Completing the square for an oscillator with a non-polynomial term in three dimensions

(a) A particle in three dimensions has H = −∇² + V with V = 4r² − 4/√(1 + r²) (ħ²/2m = 1). E₀ is its lowest energy. Bound E₀ from below by factorizing H, and from above by a trial state.
(b) As in (a), with V = 4r² − 6/√(1 + r²).
(c) As in (a), with V = 4r² − 16/√(1 + r²).

Bounds are rounded outwards (lower ones down, upper ones up). Gaps, and the percentages by which bounds miss, come from the rounded numbers as printed.

(a) The ground state has no node, so work among radial states. Here ∇²ψ = ψ″ + 2ψ′/r, with weight r². Put y = 1/√(1 + r²) ∈ (0, 1], so that y′ = −ry³, r² = 1/y² − 1 and V = 4/y² − 4 − 4y.

For real W(r), integrating ‖ψ′ + Wψ‖² by parts gives H = A†A + U, with A = d/dr + W and U = V + div W − W², where div W = W′ + 2W/r. As A†A ≥ 0, E₀ ≥ inf U, and a number lies under U if the difference can be written with no negative term.

With W = ary, U = 4/y² − a² − 4 + (2a − 4)y + a²y² + ay³, and inf U is largest near a = 2.62. For W = 5ry/2,
  div W = 5y + 5y³/2 and W² = 25/4 − 25y²/4
  U = 4/y² − 41/4 + y + 25y²/4 + 5y³/2
  y²(U − 83/40) = 4 − 493y²/40 + y³ + 25y⁴/4 + 5y⁵/2 = (y − 4/5)²(527/100 + 79y/5 + 41y²/4 + 5y³/2) + (9/8)(y − 56/75)² ≥ 0
so E₀ ≥ 83/40 > 2.07.

Upper bound. The mean energy of any trial state is at least E₀. Take ψ = φ = y^(9/2), so that ψ′/φ = −9ry²/2. Averaging over the normalized φ², ⟨yⁿ⁺²⟩/⟨yⁿ⟩ = (n + 6)/(n + 9) and ⟨y⟩ = 525π/2048 (a ratio of beta functions), so ⟨1/y²⟩ = 7/4, ⟨y⟩ = 525π/2048, ⟨y²⟩ = 2/3 and ⟨y⁴⟩ = 16/33. Then
  kinetic = ⟨81y²/4 − 81y⁴/4⟩ = 27/2 − 108/11 = 81/22
  potential = ⟨4/y² − 4 − 4y⟩ = 7 − 4 − 525π/512 = 3 − 525π/512
and E₀ ≤ 81/22 + 3 − 525π/512 < 3.47.

So 2.07 ≤ E₀ ≤ 3.47, a gap of 20% of the zero-point energy (6.84). Numerically (uncertified) E₀ ≈ 2.837. On the same scale the lower bound misses it by 11%, and the upper by 9.3%. In the numerical state, ⟨A†A⟩ makes up 20% of E₀ − 83/40 and ⟨U − 83/40⟩ the other 80%.

(b) Put y = 1/√(1 + r²) ∈ (0, 1], so that y′ = −ry³, r² = 1/y² − 1 and V = 4/y² − 4 − 6y.

With W = ary, U = 4/y² − a² − 4 + (2a − 6)y + a²y² + ay³, and inf U is largest near a = 2.73. For W = 3ry,
  div W = 6y + 3y³ and W² = 9 − 9y²
  U = 4/y² − 13 + 9y² + 3y³
  y²(U − 3/8) = 4 − 107y²/8 + 9y⁴ + 3y⁵ = (y − 3/4)²(55/8 + 297y/16 + 27y²/2 + 3y³) + (17/128 − 33y/256) ≥ 0
so E₀ ≥ 3/8 > 0.37.

Upper bound. Take ψ = φ = y⁵, so that ψ′/φ = −5ry². Averaging over the normalized φ², ⟨yⁿ⁺²⟩/⟨yⁿ⟩ = (n + 7)/(n + 10) and ⟨y⟩ = 4096/(1575π) (a ratio of beta functions), so ⟨1/y²⟩ = 8/5, ⟨y⟩ = 4096/(1575π), ⟨y²⟩ = 7/10 and ⟨y⁴⟩ = 21/40. Then
  kinetic = ⟨25y² − 25y⁴⟩ = 35/2 − 105/8 = 35/8
  potential = ⟨4/y² − 4 − 6y⟩ = 32/5 − 4 − 8192/(525π) = 12/5 − 8192/(525π)
and E₀ ≤ 35/8 + 12/5 − 8192/(525π) < 1.81.

So 0.37 ≤ E₀ ≤ 1.81, a gap of 20% of the zero-point energy (7.24). Numerically (uncertified) E₀ ≈ 1.238. On the same scale the lower bound misses it by 12%, and the upper by 7.9%. In the numerical state, ⟨A†A⟩ makes up 7% of E₀ − 3/8 and ⟨U − 3/8⟩ the other 93%.

(c) Put y = 1/√(1 + r²) ∈ (0, 1], so that y′ = −ry³, r² = 1/y² − 1 and V = 4/y² − 4 − 16y.

With W = ary, U = 4/y² − a² − 4 + (2a − 16)y + a²y² + ay³, and inf U is largest near a = 3.28. For W = 10ry/3,
  div W = 20y/3 + 10y³/3 and W² = 100/9 − 100y²/9
  U = 4/y² − 136/9 − 28y/3 + 100y²/9 + 10y³/3
  y²(U + 113/15) = 4 − 341y²/45 − 28y³/3 + 100y⁴/9 + 10y⁵/3 = (y − 4/5)²(9791/4725 + 668y/45 + 148y²/9 + 10y³/3) + (676/189)(y − 281/325)² ≥ 0
so E₀ ≥ −113/15 > −7.54.

Upper bound. Take ψ = φ = y^(11/2), so that ψ′/φ = −11ry²/2. Averaging over the normalized φ², ⟨yⁿ⁺²⟩/⟨yⁿ⟩ = (n + 8)/(n + 11) and ⟨y⟩ = 2205π/8192 (a ratio of beta functions), so ⟨1/y²⟩ = 3/2, ⟨y⟩ = 2205π/8192, ⟨y²⟩ = 8/11 and ⟨y⁴⟩ = 80/143. Then
  kinetic = ⟨121y²/4 − 121y⁴/4⟩ = 22 − 220/13 = 66/13
  potential = ⟨4/y² − 4 − 16y⟩ = 6 − 4 − 2205π/512 = 2 − 2205π/512
and E₀ ≤ 66/13 + 2 − 2205π/512 < −6.45.

So −7.54 ≤ E₀ ≤ −6.45, a gap of 12% of the zero-point energy (9.10). Numerically (uncertified) E₀ ≈ −6.905. On the same scale the lower bound misses it by 7.0%, and the upper by 5.0%. In the numerical state, ⟨A†A⟩ makes up 10% of E₀ + 113/15 and ⟨U + 113/15⟩ the other 90%.